The vorticity at which a superconducting disc nucleates in a non-uniform field

The linearized Ginzburg–Landau operator H = (−i∇ − A)² + 4r² acts on the continuum disc r < 1, with ∂ψ/∂r = 0 at r = 1. The field is B = 4r², plus a line of 0.25 flux quanta at the centre, where ψ vanishes, so A_φ = 0.25/r + r³. Which angular factor e^(imφ) has the lowest level E, and what is E?

Bounds, including those on the potential, are rounded outwards (lower ones down, upper ones up). Gaps come from the printed numbers.

The enclosed flux is Φ = 0.25 + r⁴ quanta, and sector m has the potential (m − Φ)²/r² + 4r². Since 0.25 ≤ Φ ≤ 1.25, any m < 0 or m > 2 has a higher potential everywhere than the nearer of those two, and can't be lowest. Put x = r² and write the radial function as r^|m − 0.25| f(x). For f > 0 obeying the boundary conditions, a sector's lowest level lies within the range of Hf/f (Barta). When its numerator and denominator are expanded in x^j(1 − x)^(n − j), with n the larger degree, Hf/f is a weighted mean of the ratios of their coefficients. Numerical solutions suggest separating the sectors at 3.7.

The potential alone exceeds 4.5 for m = 2.

m = 0: Hf = [−8x f″ − 10f′ + (9x + 2x³)f]/2, with f′(1) = −(1/8)f(1).
  f = 12 − 7x + 3x², f′ = −7 + 6x,
  Hf/f = (70 − 63x² + 51x³ − 14x⁴ + 6x⁵)/(24 − 14x + 6x²).
The ratios are 70/24 ≈ 2.92, 350/106 ≈ 3.30, 637/190 ≈ 3.35, 562/174 ≈ 3.23, 249/82 ≈ 3.04, 50/16 ≈ 3.13, all below 3.7.

m = 1: Hf = [−8x f″ − 14f′ + (5x + 2x³)f]/2, with f′(1) = −(3/8)f(1).
  f = 13 − 7x + 2x², f′ = −7 + 4x,
  Hf/f = (98 − 23x − 35x² + 36x³ − 14x⁴ + 4x⁵)/(26 − 14x + 4x²).
The ratios are 98/26 ≈ 3.77, 467/116 ≈ 4.03, 853/208 ≈ 4.10, 773/188 ≈ 4.11, 351/86 ≈ 4.08, 66/16 ≈ 4.13, all above 3.7.

So the ground state has m = 0. Polynomials fitted to flatten Hf/f about the numerical energies, checked exactly, for it and for m = 1, which lies about 0.895 higher:
degree | E ≥ | E ≤ | m = 1 level ≥ | ≤ | E's gap/splitting | seconds
3 | 3.08 | 3.24 | 4.021 | 4.092 | 0.18 | 0.01
4 | 3.1605 | 3.1649 | 4.0550 | 4.0603 | 0.0049 | 0.01
6 | 3.162846 | 3.162873 | 4.057718 | 4.057740 | 3.0e-5 | 0.02
8 | 3.162859648 | 3.162859718 | 4.05772913 | 4.05772926 | 7.8e-8 | 0.03

The candidate sectors' lowest levels are about 3.163 (m = 0), 4.058 (m = 1) and 8.325 (m = 2).

The lowest sector as B is scaled, with the flux line fixed:
factor | m | lower | upper
0.3 | 0 | 2.7695 | 2.7696
0.55 | 0 | 2.8839 | 2.8840
0.85 | 0 | 3.0597 | 3.0598
1 | 0 | 3.1628 | 3.1629
1.1 | 0 | 3.2370 | 3.2371